Casimir bounds for a Heisenberg magnet on a graph of nine sites and twelve bonds

Site i has spin sᵢ and spin vector Sᵢ (ħ = 1). Enclose the lowest eigenvalue E₀ of
  (a) H = 5S₁·S₂ + 2S₁·S₃ + 5S₂·S₄ + 3S₂·S₅ + 2S₃·S₄ + 2S₃·S₅ + 2S₅·S₆ + 3S₅·S₇ + 5S₆·S₈ + 3S₆·S₉ + 5S₇·S₈ + 2S₇·S₉, with all spins 3/2
  (b) H = 2S₁·S₂ + 2S₁·S₃ + 2S₂·S₄ + S₂·S₅ + 2S₃·S₄ + S₃·S₅ + S₅·S₆ + S₅·S₇ + 2S₆·S₈ + 2S₆·S₉ + 2S₇·S₈ + 2S₇·S₉, with all spins 1/2
  (c) H = S₁·S₂ + S₁·S₃ + S₂·S₄ + 4S₂·S₅ + S₃·S₄ + 4S₃·S₅ + 4S₅·S₆ + 4S₅·S₇ + S₆·S₈ + S₆·S₉ + S₇·S₈ + S₇·S₉, with all spins 1/2

Bounds are rounded outwards (lower ones down, upper ones up). Percentages come from the rounded numbers as printed.

(a) Giving each term its own lowest eigenvalue, E₀ ≥ −585/4. Larger blocks can do better, and the addition of angular momenta solves some of them.

If the spins of two groups of sites add up to p ≥ q, the scalar product of their spin vectors is at least −q(p + 1). Allowing stars (a site with some of its neighbours), write H as the sum of the left sides in
  2S₂·(S₁ + S₄) ≥ −2·(3/2)·4 = −12
  3S₂·(S₁ + S₄ + S₅) ≥ −3·(3/2)·(11/2) = −99/4
  2S₃·(S₁ + S₄ + S₅) ≥ −2·(3/2)·(11/2) = −33/2
  S₆·(S₈ + S₉) ≥ −(3/2)·4 = −6
  2S₆·(S₅ + S₈ + S₉) ≥ −33/2
  S₇·(S₅ + S₈) ≥ −6
  2S₇·(S₅ + S₈ + S₉) ≥ −33/2
  2S₈·(S₆ + S₇) ≥ −12
The shared terms add up: 2 + 3 = 5 for S₁·S₂, S₂·S₄; 1 + 2 + 2 = 5 for S₆·S₈, S₇·S₈; 1 + 2 = 3 for S₆·S₉, S₅·S₇. So E₀ ≥ −441/4 = −110.25. Allowing bipartite blocks (two groups with every bond between them) gains nothing.

For an upper bound, take the state with
  S₂ and S₁ + S₄ (spin 3) coupled to spin 3/2 up, with scalar product −6 and ⟨S₁ᶻ⟩ = ⟨S₄ᶻ⟩ = 6/5, ⟨S₂ᶻ⟩ = −9/10
  S₅ + S₈ + S₉ (spin 9/2) and S₆ + S₇ (spin 3) coupled to spin 3/2 up, with scalar product −33/2 and ⟨S₅ᶻ⟩ = ⟨S₈ᶻ⟩ = ⟨S₉ᶻ⟩ = 11/10, ⟨S₆ᶻ⟩ = ⟨S₇ᶻ⟩ = −9/10
  S₃ᶻ = −3/2
In a group of sites at its largest spin p, Sᵢ acts as sᵢ/p times the group's spin, and an inner bond gives sᵢsⱼ. The moments follow from a rule: if spins p and q are coupled to total spin S with Sᶻ = S, the first has the mean z component [S(S+1) + p(p+1) − q(q+1)]/(2S + 2). A bond between separate factors of the state gives ⟨Sᵢᶻ⟩⟨Sⱼᶻ⟩. This gives ⟨H⟩ = 5·(−3) + 2·(6/5)·(−3/2) + 5·(−3) + 3·(−9/10)·(11/10) + 2·(−3/2)·(6/5) + 2·(−3/2)·(11/10) + 2·(−11/4) + 3·(−11/4) + 5·(−11/4) + 3·(−11/4) + 5·(−11/4) + 2·(−11/4) = −98.47.

Hence −110.25 ≤ E₀ ≤ −98.47, a gap of 12% of the trial energy's depth below the spectrum's mean (at 0).

(b) Term by term, E₀ ≥ −15.

Allowing stars, write H as the sum of the left sides in
  S₁·(S₂ + S₃) ≥ −(1/2)·2 = −1
  S₂·(S₁ + S₄ + S₅) ≥ −(1/2)·(5/2) = −5/4
  S₃·(S₁ + S₄ + S₅) ≥ −5/4
  S₄·(S₂ + S₃) ≥ −1
  S₆·(S₈ + S₉) ≥ −1
  S₆·(S₅ + S₈ + S₉) ≥ −5/4
  S₇·(S₈ + S₉) ≥ −1
  S₇·(S₅ + S₈ + S₉) ≥ −5/4
Here 1 + 1 = 2 for S₁·S₂, S₁·S₃, S₂·S₄, S₃·S₄, S₆·S₈, S₆·S₉, S₇·S₈, S₇·S₉. So E₀ ≥ −9. Allowing bipartite blocks gains nothing.

For an upper bound, take the state with
  S₁ + S₄ + S₅ (spin 3/2) and S₂ + S₃ (spin 1) coupled to spin 1/2 up, with scalar product −5/2 and ⟨S₁ᶻ⟩ = ⟨S₄ᶻ⟩ = ⟨S₅ᶻ⟩ = 5/18, ⟨S₂ᶻ⟩ = ⟨S₃ᶻ⟩ = −1/6
  S₈ + S₉ (spin 1) and S₆ + S₇ (spin 1) coupled to spin 0, with scalar product −2
This gives ⟨H⟩ = 2·(−5/12) + 2·(−5/12) + 2·(−5/12) − 5/12 + 2·(−5/12) − 5/12 + 2·(−1/2) + 2·(−1/2) + 2·(−1/2) + 2·(−1/2) = −49/6 ≤ −8.1666.

Hence −9 ≤ E₀ ≤ −8.1666, a gap of 10% of the trial energy's depth below the spectrum's mean (at 0). Numerically (uncertified) E₀ ≈ −8.5153, so the lower bound has 58% of the slack.

(c) Term by term, E₀ ≥ −18.

Allowing stars, write H as the sum of the left sides in
  S₂·(S₁ + S₄ + S₅) ≥ −5/4
  S₃·(S₁ + S₄ + S₅) ≥ −5/4
  3S₅·(S₂ + S₃ + S₆ + S₇) ≥ −3·(1/2)·3 = −9/2
  S₆·(S₅ + S₈ + S₉) ≥ −5/4
  S₇·(S₅ + S₈ + S₉) ≥ −5/4
Here 1 + 3 = 4 for S₂·S₅, S₃·S₅; 3 + 1 = 4 for S₅·S₆, S₅·S₇. So E₀ ≥ −19/2 = −9.5. Allowing bipartite blocks gains nothing.

For an upper bound, take the state with
  S₁ + S₄ + S₅ + S₈ + S₉ (spin 5/2) and S₂ + S₃ + S₆ + S₇ (spin 2) coupled to spin 1/2 up, with scalar product −7 and ⟨S₁ᶻ⟩ = ⟨S₄ᶻ⟩ = ⟨S₅ᶻ⟩ = ⟨S₈ᶻ⟩ = ⟨S₉ᶻ⟩ = 7/30, ⟨S₂ᶻ⟩ = ⟨S₃ᶻ⟩ = ⟨S₆ᶻ⟩ = ⟨S₇ᶻ⟩ = −1/6
This gives ⟨H⟩ = −7/20 − 7/20 − 7/20 + 4·(−7/20) − 7/20 + 4·(−7/20) + 4·(−7/20) + 4·(−7/20) − 7/20 − 7/20 − 7/20 − 7/20 = −42/5 = −8.4.

Hence −9.5 ≤ E₀ ≤ −8.4, a gap of 13% of the trial energy's depth below the spectrum's mean (at 0). Numerically E₀ ≈ −9.0497, so the upper bound has 59% of the slack.